Moment hierarchy for a compass–Heisenberg-type model on a four-coordinated trigonal net, K = (−1, −1), J = −0.3

Spins 1/2 with Pauli matrices σ = (X, Y, Z) sit on an infinite four-coordinated trigonal net. Its 3D cell has six sites (A1 to A6), and A5(1,0,0) is A5 shifted by (1,0,0) cells. Each cell's twelve bonds form two symmetry classes:
class 1, K₁ = −1: x-bonds A1–A2, A1–A5, A2–A5(1,0,0), A3–A4, A3–A6(1,0,0), A4–A6 (making chains)
class 2, K₂ = −1: y-bonds A1–A3, A2–A4(1,0,1), A5–A6(0,1,0); z-bonds A1–A3(0,0,1), A2–A4(0,1,0), A5–A6 (making chains)
H = Σ K σᵞᵢσᵞⱼ + J Σ σᵢ·σⱼ counts each bond once, with J = −0.3. Here γ is the bond's own axis. Bound the ground-state energy per site, e.

Bounds and proved ranges are rounded outwards (lower ends down, upper ends up), and a tiny safety margin can shift even round values. Gaps and percentages come from the printed numbers.

Let k₁, k₂ be the means of ⟨σᵞσᵞ⟩ over each class and c₁, c₂ those of ⟨σ·σ⟩ over each class. Then e = −k₁ − k₂ − 0.3 c₁ − 0.3 c₂. A symmetry that permutes the bonds' axes permutes X, Y and Z with them, by a rotation that includes time reversal if the permutation is odd. One bond is diagonal in Bell states, with levels 1.9, 0.7, −1.3, −1.3. Term by term, e ≥ −2 × 1.3 = −2.6000.

Any state bounds e from above. These repeat a unit along the given cell vectors, perhaps with commuting or disjoint gates on top, so that interval arithmetic can evaluate them on the infinite lattice.
optimized unit | repeated by | e ≤
six unentangled spins | (1,0,0) (0,1,0) (0,0,1) | −1.6 + 10⁻⁶
six spins with 12 commuting gates exp(−iθSᶻSᶻ), one a bond, in local axes | (1,0,0) (0,1,0) (0,0,1) | −1.6848
one 12-site cluster | (1,0,0) (1,−1,2) (0,1,0) | −1.6431
one 12-site cluster joined by three 4-site gates | (1,0,0) (1,−1,2) (0,1,0) | −1.6788

The matrix ⟨P†Q⟩ over any list of operators is positive semidefinite in every state. A ground state averaged over symmetries keeps its energy, so entries can be equated under translations and 12 point operations, and many vanish or coincide by spin symmetries and time reversal. Optimizing over the remaining entries, or moments, is a semidefinite program, whose dual certificate is verified in interval arithmetic. The list is centred on A1, with 1 included, and reach is the sum of an operator's sites' distances from the centre, in bonds. For example, with A1, A2, A3, A3(0,0,1) as sites 0 to 3, the matrix's real part includes
P \ Q | X₀ | X₁ | X₂ | iZ₀Y₂ | iZ₀Y₃
X₀ | 1 | k₁ | ⟨X₀X₂⟩ | k₂ | ⟨Y₀Y₃⟩
X₁ | k₁ | 1 | ⟨X₁X₂⟩ | 0 | 0
X₂ | ⟨X₀X₂⟩ | ⟨X₁X₂⟩ | 1 | −⟨Y₀Y₃⟩ | 0
iZ₀Y₂ | k₂ | 0 | −⟨Y₀Y₃⟩ | 1 | ⟨Y₂Y₃⟩
iZ₀Y₃ | ⟨Y₀Y₃⟩ | 0 | 0 | ⟨Y₂Y₃⟩ | 1

rung | operators added (how many) | moments | e ≥ | relative gap to −1.6848 | uncertified k₁, k₂, c₁, c₂ | seconds
1 | X, Y, Z to reach 1 (15); H's own bond strings to reach 1 (12) | 15 | −1.7870 | 6.1% | 0.86, 0.36, 0.96, 0.95 | <0.1
2 | X, Y, Z to reach 2 (51) | 82 | −1.7870 | 6.1% | 0.86, 0.36, 0.96, 0.95 | <0.1
3 | other Pauli strings on bonds to reach 1 (24) | 82 | −1.7229 | 2.3% | 0.91, 0.24, 0.94, 0.95 | <0.1
4 | products of spins two steps apart to reach 2 (162) | 725 | −1.7105 | 1.5% | 0.92, 0.23, 0.94, 0.95 | 0.5
5 | three-spin products to reach 2 (162) | 725 | −1.6993 | 0.86% | 0.92, 0.22, 0.94, 0.95 | 0.4
6 | H's own bond strings to reach 4 (63); other Pauli strings on bonds to reach 4 (126); products of spins two steps apart to reach 3 (252); three-spin products to reach 3 (486) | 4290 | −1.6898 | 0.30% | 0.93, 0.18, 0.94, 0.96 | 28
Three-spin products live on connected triples.

Starting from rung 5's −1.6993, each group of operators is either dropped or extended by one shell, and the extensions' gains were used to choose rung 6:
operators | e ≥ if dropped | next reach (how many) | moments | e ≥ if extended
X, Y, Z | −1.6993 | 3 (129) | 2553 | −1.6972
H's own bond strings | −1.6993 | 3 (48) | 1421 | −1.6968
other Pauli strings on bonds | −1.6993 | 3 (96) | 1648 | −1.6946
products of spins two steps apart | −1.7157 | 3 (252) | 1694 | −1.6970
three-spin products | −1.7105 | 3 (486) | 2344 | −1.6910
Dropping products of spins two steps apart costs most, 0.0164 or 113% of that rung's gap. Of the extensions that were run, that of three-spin products gains most, 0.0083 or 57% of that rung's gap. Adding other Pauli strings on bonds gained 0.0641 at first, but none of that is lost by dropping them now.

Rung 6 raises the −2.6000 found by hand to −1.6898, with a separate certificate that isn't printed. So −1.6898 ≤ e ≤ −1.6848, which is 0.0848 to 0.0898 below the unentangled state's −1.6. Diagonalizing 12 sites with periods (1,0,1) (1,−1,0) (0,1,−1) gives an uncertified −1.6891. Minimizing and maximizing a mean under rung 5 and e ≤ −1.6848 bounds it too.
symmetry-averaged mean | rung 6, uncertified | best trial state | proved range
k₁ | 0.933 | 0.944 | 0.838 to 0.969
k₂ | 0.184 | 0.167 | 0.128 to 0.307
c₁ | 0.943 | 0.944 | not run
c₂ | 0.965 | 0.971 | 0.866 to 0.984

At other values of J, rung 5 and a state with commuting gates, its repeating unit and angles chosen afresh for each row, give these bounds, beside the rung's uncertified means:
J | e ≥ | e ≤ | relative gap | k₁ | k₂ | c₁ | c₂
−0.9 | −2.8606 | −2.8528 | 0.27% | 0.97 | 0.13 | 0.98 | 0.98
−0.7 | −2.4694 | −2.4604 | 0.37% | 0.96 | 0.15 | 0.97 | 0.98
−0.5 | −2.0815 | −2.0706 | 0.53% | 0.94 | 0.17 | 0.96 | 0.97
−0.1 | −1.3306 | −1.3060 | 1.9% | 0.86 | 0.29 | 0.89 | 0.89
0.1 | −1.1002 | −1.0822 | 1.7% | 0.87 | 0.28 | 0.85 | −0.35
0.5 | −1.0001 | −0.9999 | 0.020% | 0.33 | 0.33 | −0.34 | −0.33